3-state Potts model on the Lieb lattice, with J₁, J₂, J₃, J₃′ and J₃″

The infinite Lieb lattice consists of the integer points (x, y) with no odd coordinate (type A) or one (type B), with metric R² = x² + y². Each site has one of 3 colours s, and H = Σ J δ(sᵢ, sⱼ), counting each pair once, with couplings labelled by symmetry class.

class | R² | example | pairs per site
1 | 1 | (0,0) to (1,0), A–B | 4/3
2 | 2 | (1,0) to (0,1), B–B | 4/3
3 | 4 | (0,0) to (2,0), A–A | 2/3
3′ | 4 | (−1,0) to (1,0), B–B, a site at its midpoint | 2/3
3″ | 4 | (0,1) to (2,1), B–B, no site at its midpoint | 2/3

Bound the ground-state energy per site, E₀, for (J₁, J₂, J₃, J₃′, J₃″) = (−8, 5, 1, 2, 1), (−12, 6, 1, 5, 3), (−8, 1, 1, 8, 6) and (4, 1, 1, −1, 1).

With spatial averages P = ⟨δ(sᵢ, sⱼ)⟩, the energy per site is E = (4/3)J₁P₁ + (4/3)J₂P₂ + (2/3)J₃P₃ + (2/3)J₃′P₃′ + (2/3)J₃″P₃″. An inequality that holds in every state of a small cluster can be averaged over all the cluster's symmetry images. That makes it a linear constraint on these moments in any configuration, periodic or not. Below, a, b, c, … are the values on a cluster's sites, in order, and brackets give the classes of their pairs. Each step adds a constraint that the last optimum violates, and minimizes E again. The steps were picked from a wider search, with the final certificate known.

For (−8, 5, 1, 2, 1), E = −(32/3)P₁ + (20/3)P₂ + (2/3)P₃ + (4/3)P₃′ + (2/3)P₃″. Term by term, E ≥ −32/3 at the moments (P₁, P₂, P₃, P₃′, P₃″) = (1, 0, 0, 0, 0).
On the right triangle a (0,0), b (1,0), c (0,1) [ab, ac in class 1; bc in 2], weights −1, 1, 1 give ⟨Σ N²⟩ = 3 − 4P₁ + 2P₂ ≥ 1, or L₁ = 1 − 2P₁ + P₂ ≥ 0. Here N is the total weight of the sites of one colour, and 3 integers with a given sum have the least Σ N² when as equal as possible. It was −1 at the last optimum; now linear programming gives E ≥ −16/3 at (1/2, 0, 0, 0, 0).
On the 4-site cluster a (−1,0), b (0,0), c (1,0), d (0,1) [ab, bc, bd in 1; ad, cd in 2; ac in 3′], weights 1, −1, 1, 1 give ⟨Σ N²⟩ = 4 − 6P₁ + 4P₂ + 2P₃′ ≥ 1+1, or L₂ = 1 − 3P₁ + 2P₂ + P₃′ ≥ 0. It was −1/2; now E ≥ −14/3 at (1/2, 0, 0, 1/2, 0).
On the square a (1,0), b (0,1), c (2,1), d (1,2) [ab, ac, bd, cd in 2; ad, bc in 3″], unit weights give ⟨Σ N²⟩ = 4 + 8P₂ + 4P₃″ ≥ 4+1+1, or L₃ = −1 + 4P₂ + 2P₃″ ≥ 0. It was −1; now E ≥ −9/2 at (5/8, 1/4, 0, 3/8, 0).
On (0,0), (1,0), (2,0) [ab, bc in 1; ac in 3], weights 1, −1, 1 give ⟨Σ N²⟩ = 3 − 4P₁ + 2P₃ ≥ 1, or L₄ = 1 − 2P₁ + P₃ ≥ 0. It was −1/4; now E ≥ −13/3 at (5/8, 1/4, 1/4, 3/8, 0).
The certificate is E + 13/3 = (8/3)L₁ + (4/3)L₂ + (1/3)L₃ + (2/3)L₄, in which no term is negative. From above, a search of periodic cells suggests colour 1 where 5x + y ≡ 0, 1, 6, 11 mod 12; colour 2 for 3, 4, 5, 10; otherwise colour 3 (18-site cell). Per cell 12 of 24, 0 of 24, 0 of 12, 6 of 12 and 6 of 12 pairs are alike, and the moments are (1/2, 0, 0, 1/2, 1/2), so E₀ = −13/3.
Relative to the ordering energy (a uniformly random configuration’s energy minus this one’s), −4/9 + 13/3 = 35/9, the gap went 163%, 26%, 8.6%, 4.3%, 0, and dropping one constraint reopens it to 29% (L₁), 17% (L₂), 8.6% (L₃) or 4.3% (L₄). The simpler choice of colour 1 at (0,−1), (0,0), (1,0), (0,1); colour 2 at (2,0), (3,0), (2,1), (0,3); otherwise colour 3, with periods (4,0), (2,4) (12-site cell) has moments (5/8, 1/4, 1/4, 1/2, 0), so the certificate's nonzero term is L₂ = 1/8, and it lies (4/3)·(1/8) = 1/6 above the lower bound.

For (−12, 6, 1, 5, 3), E = −16P₁ + 8P₂ + (2/3)P₃ + (10/3)P₃′ + 2P₃″. With L₁ to L₄, E ≥ −22/3 at (1, 1, 1, 0, 0).
On (−1,0), (0,0), (1,0) [ab, bc in 1; ac in 3′], weights 1, −1, 1 give ⟨Σ N²⟩ = 3 − 4P₁ + 2P₃′ ≥ 1, or L₅ = 1 − 2P₁ + P₃′ ≥ 0. It was −1; now E ≥ −20/3 at (2/3, 1/3, 1/3, 1/3, 0).
On the centred square a (0,−1), b (−1,0), c (0,0), d (1,0), e (0,1) [ac, bc, cd, ce in 1; ab, ad, be, de in 2; ae, bd in 3′], weights 1, 1, −2, 1, 1 give ⟨Σ N²⟩ = 8 − 16P₁ + 8P₂ + 4P₃′ ≥ 1+1, or L₆ = 3 − 8P₁ + 4P₂ + 2P₃′ ≥ 0. It was −1/3; now E ≥ −37/6 at (5/8, 1/4, 1/4, 1/2, 0).
The certificate is E + 37/6 = (2/3)L₁ + (1/6)L₃ + (2/3)L₄ + (5/3)L₆ + (5/3)P₃″. Take colour 1 at (0,−1), (0,0), (1,0), (0,1); colour 2 at (2,0), (3,0), (2,1), (0,3); otherwise colour 3, with periods (4,0), (2,4) (12-site cell). Per cell 10 of 16, 4 of 16, 2 of 8, 4 of 8 and 0 of 8 pairs are alike, which matches the optimum, so E₀ = −37/6.
Relative to the ordering energy, −2/3 + 37/6 = 11/2, the gap went 21%, 9.1%, 0, and dropping one constraint reopens it to 3.0% (L₁), 3.0% (L₃), 3.0% (L₄) or 9.1% (L₆). For general couplings the multipliers are (−2J₁ − 2J₃ − 4J₃′)/3 on L₁, (J₁ + 2J₂ + J₃)/6 on L₃, 2J₃/3 on L₄, J₃′/3 on L₆ and (2J₃″ − J₁ − 2J₂ − J₃)/3 on P₃″. Varying J₃′ alone, the proof holds for 0 ≤ J₃′ ≤ 11/2. Below 0 the structure is beaten by colour 1 at (0,0), (0,1), (0,3); colour 2 at (0,2), (1,2), (3,2); otherwise colour 3, with periods (4,0), (0,4) (12-site 2×2 cell), with moments (5/8, 1/4, 1/4, 1, 0). Above 11/2 it is beaten by colour 1 at (0,0), (2,1), (1,2); colour 2 at (1,0), (2,0), (0,3); otherwise colour 3, with periods (2,2), (−2,4) (9-site cell), with moments (1/2, 1/4, 0, 0, 0).

For (−8, 1, 1, 8, 6), E = −(32/3)P₁ + (4/3)P₂ + (2/3)P₃ + (16/3)P₃′ + 4P₃″. With L₁ to L₆, E ≥ −5 at (1/2, 1/4, 0, 0, 0).
The certificate is E + 5 = (2/3)L₄ + (10/3)L₅ + (1/3)L₆ + (4/3)P₃′ + 4P₃″. Take colour 1 at (0,0), (2,1), (1,2); colour 2 at (1,0), (2,0), (0,3); otherwise colour 3, with periods (2,2), (−2,4) (9-site cell). Per cell 6 of 12, 3 of 12, 0 of 6, 0 of 6 and 0 of 6 pairs are alike, which matches the optimum, so E₀ = −5.
Relative to the ordering energy, 2/9 + 5 = 47/9, dropping one constraint reopens the gap to 48% (L₅). Dropping just L₄ or L₆ costs nothing. For general couplings the multipliers are 2J₃/3 on L₄, (−2J₁ − 4J₂ − 2J₃)/3 on L₅, J₂/3 on L₆, (2J₁ + 2J₂ + 2J₃ + 2J₃′)/3 on P₃′ and 2J₃″/3 on P₃″. Varying J₃′ alone, the proof holds for J₃′ ≥ 6. Below 6 the structure is beaten by colour 1 at (0,0), (1,0), (0,1), (0,2), (3,2), (0,3); otherwise colour 2, with periods (4,0), (0,4) (12-site 2×2 cell), with moments (3/4, 1/2, 1/2, 1/2, 0).

For (4, 1, 1, −1, 1), E = (16/3)P₁ + (4/3)P₂ + (2/3)P₃ − (2/3)P₃′ + (2/3)P₃″. With L₁ to L₆, E ≥ −1/3 at (0, 0, 0, 1, 1/2).
On a (0,0), b (1,0), c (2,0), d (0,1), e (2,1), f (1,2) [ab, ad, bc, ce in 1; bd, be, df, ef in 2; ac in 3; bf, de in 3″; ae, af, cd, cf in a further class 4, with R² = 5], weights 2, 2, 2, 1, 1, −1 give ⟨Σ N²⟩ = 15 + 24P₁ + 4P₂ + 8P₃ − 2P₃″ ≥ 9+4+4, or L₇ = −1 + 12P₁ + 2P₂ + 4P₃ − P₃″ ≥ 0. It was −3/2; now E ≥ −1/4 at (0, 1/4, 1/8, 1, 0).
On a (0,0), b (1,0), c (2,0), d (0,1), e (1,2), with [ab] for δ(a, b), add these lines, whose means follow the arrows:
  3([ab] + [bc]) + 2[ad] → 8P₁
  2[bd] → 2P₂
  3[ac] → 3P₃
  −[be] → −P₃″
  2[cd] − ([ae] + [ce]) → 0, in class 4
Over 3⁵ states the least sum is 1, so L₈ = −1 + 8P₁ + 2P₂ + 3P₃ − P₃″ ≥ 0. It was −1/8; now E ≥ −2/9 at (0, 1/4, 1/6, 1, 0).
On a (0,0), b (1,0), c (2,0), d (0,1), e (2,1), f (1,2), add:
  [ab] + [ad] + [bc] + [ce] → 4P₁
  [bd] + [be] → 2P₂
  2[ac] → 2P₃
  [de] → P₃″
  [ae] + [cd] − ([af] + [cf]) → 0, in class 4
Over 3⁶ states the least sum is 1, so L₉ = −1 + 4P₁ + 2P₂ + 2P₃ + P₃″ ≥ 0. It was −1/6; now E ≥ −1/6 at (0, 3/16, 1/4, 1, 1/8).
The certificate is E + 1/6 = (1/6)L₃ + (1/3)L₉ + 4P₁ + (2/3)(1 − P₃′). Take colour 1 at (0,0), (2,1), (2,3); colour 2 at (1,0), (3,0), (0,2), (2,2); otherwise colour 3, with periods (4,0), (0,4) (12-site 2×2 cell). Per cell 0 of 16, 4 of 16, 2 of 8, 8 of 8 and 0 of 8 pairs are alike, and the moments are (0, 1/4, 1/4, 1, 0), so E₀ = −1/6.
Relative to the ordering energy, 22/9 + 1/6 = 47/18, the gap went 6.4%, 3.2%, 2.1%, 0, and dropping one constraint reopens it to 6.4% (L₃) or 2.1% (L₉). In this structure (0,2) and its periodic copies can each change at no cost, and no two share a term, so the residual entropy is at least (1/12) ln 2 per site.

The searches whose results were kept took 0.4 s.